An image state outside a metal in a pressing field

The image charge is 1, so v = 0.25/z. In atomic units H = −½ d²/dz² + V on the continuum z > 0, with a hard wall at 0 and V = −v + 0.01z. Enclose E, the third level.

Bounds are rounded outwards (lower ones down, upper ones up), and coefficients so as to lower each tangent and raise the parabola; even an exact value may get a small safety margin. Gaps and percentages come from the printed numbers.

Since V ≥ −0.25/z, the Coulomb level with two nodes, n = 3, gives E ≥ −0.25²/(2·3²) = −1/288. V is convex in 1/z, so it lies above its tangent at z = 8.6, 0.1719 − 0.9897/z. Hence E ≥ 0.1719 − 0.9897²/(2·3²) ≥ 0.1174. V is concave in z², so it lies below the parabola 0.0433 + 0.0004027z² that touches at z = 14. Its frequency is ω = √0.0008054, so E ≤ 0.0433 + 5.5ω ≤ 0.1994.

Some values, each from the unrounded v:
z | V | tangent | parabola
0.4 | −0.621 | −2.30 | 0.0434
1 | −0.240 | −0.818 | 0.0437
3 | −0.0533 | −0.158 | 0.0469
6 | 0.0183 | 0.00695 | 0.0578
9 | 0.0622 | 0.0619 | 0.0759
10 | 0.0750 | 0.0729 | 0.0836
20 | 0.188 | 0.122 | 0.204
30 | 0.292 | 0.139 | 0.406
60 | 0.596 | 0.155 | 1.49

Temple's E ≥ ⟨H⟩ − variance/(ρ − ⟨H⟩) needs a floor ρ under all but three levels. The tangent at z = 11, with n = 4, gives 0.2199 − 1.461²/(2·4²) ≥ 0.1531, which is below E. Counting nodes in a staircase below V gives ρ = 0.2189.

Lehmann's and Ritz's bounds from z (1 + (α − 0.25)z)exp(−αz), with a geometric sequence of α chosen afresh in each row. The moments (uncertified) are Ritz's, and the variance is that of the mixture with the highest Temple bound. Gaps are relative to the last ⟨v⟩.
functions | first α | ratio | ⟨z⟩ | ⟨v⟩ | variance | lower | upper | gap/⟨v⟩ | seconds, given the α
3 | 0.28 | 1.2 | 15.8 | 0.0315 | 0.0013 | 0.147 | 0.184 | 1.0 | 0.03
4 | 0.3 | 1.3 | 14.4 | 0.0327 | 5.4e-4 | 0.163 | 0.176 | 0.37 | 0.03
5 | 0.4 | 1.2 | 12.8 | 0.0354 | 1.7e-4 | 0.1672 | 0.1706 | 0.096 | 0.02
7 | 0.3 | 1.2 | 12.6 | 0.0356 | 8.8e-5 | 0.16917 | 0.16986 | 0.019 | 0.02
10 | 0.2 | 1.2 | 12.5 | 0.0355 | 2.5e-5 | 0.169440 | 0.169525 | 0.0024 | 0.04
14 | 0.2 | 1.2 | 12.5 | 0.0355 | 2.2e-7 | 0.1694962 | 0.1695003 | 1.2e-4 | 0.05
19 | 0.09 | 1.2 | 12.5 | 0.0355 | 1.7e-8 | 0.16949966 | 0.16949998 | 9.0e-6 | 0.07

So 0.16949966 ≤ E ≤ 0.16949998. Half of the variance comes from z < 15 with three functions, and from z < 26 with 19. Relative to ⟨v⟩, the earlier lower bounds fall short of the best upper one by 487% (Coulomb) and 147% (tangent).

Varying the pressing field:
the pressing field | tangent | parabola | lower | upper
0.0035 | 0.0523 | 0.09525 | 0.076674 | 0.076676
0.007 | 0.0897 | 0.1555 | 0.130072 | 0.130079
0.01 | 0.1174 | 0.1994 | 0.169499 | 0.169500
0.014 | 0.1508 | 0.252 | 0.216808 | 0.216819
0.028 | 0.2498 | 0.4065 | 0.356948 | 0.356972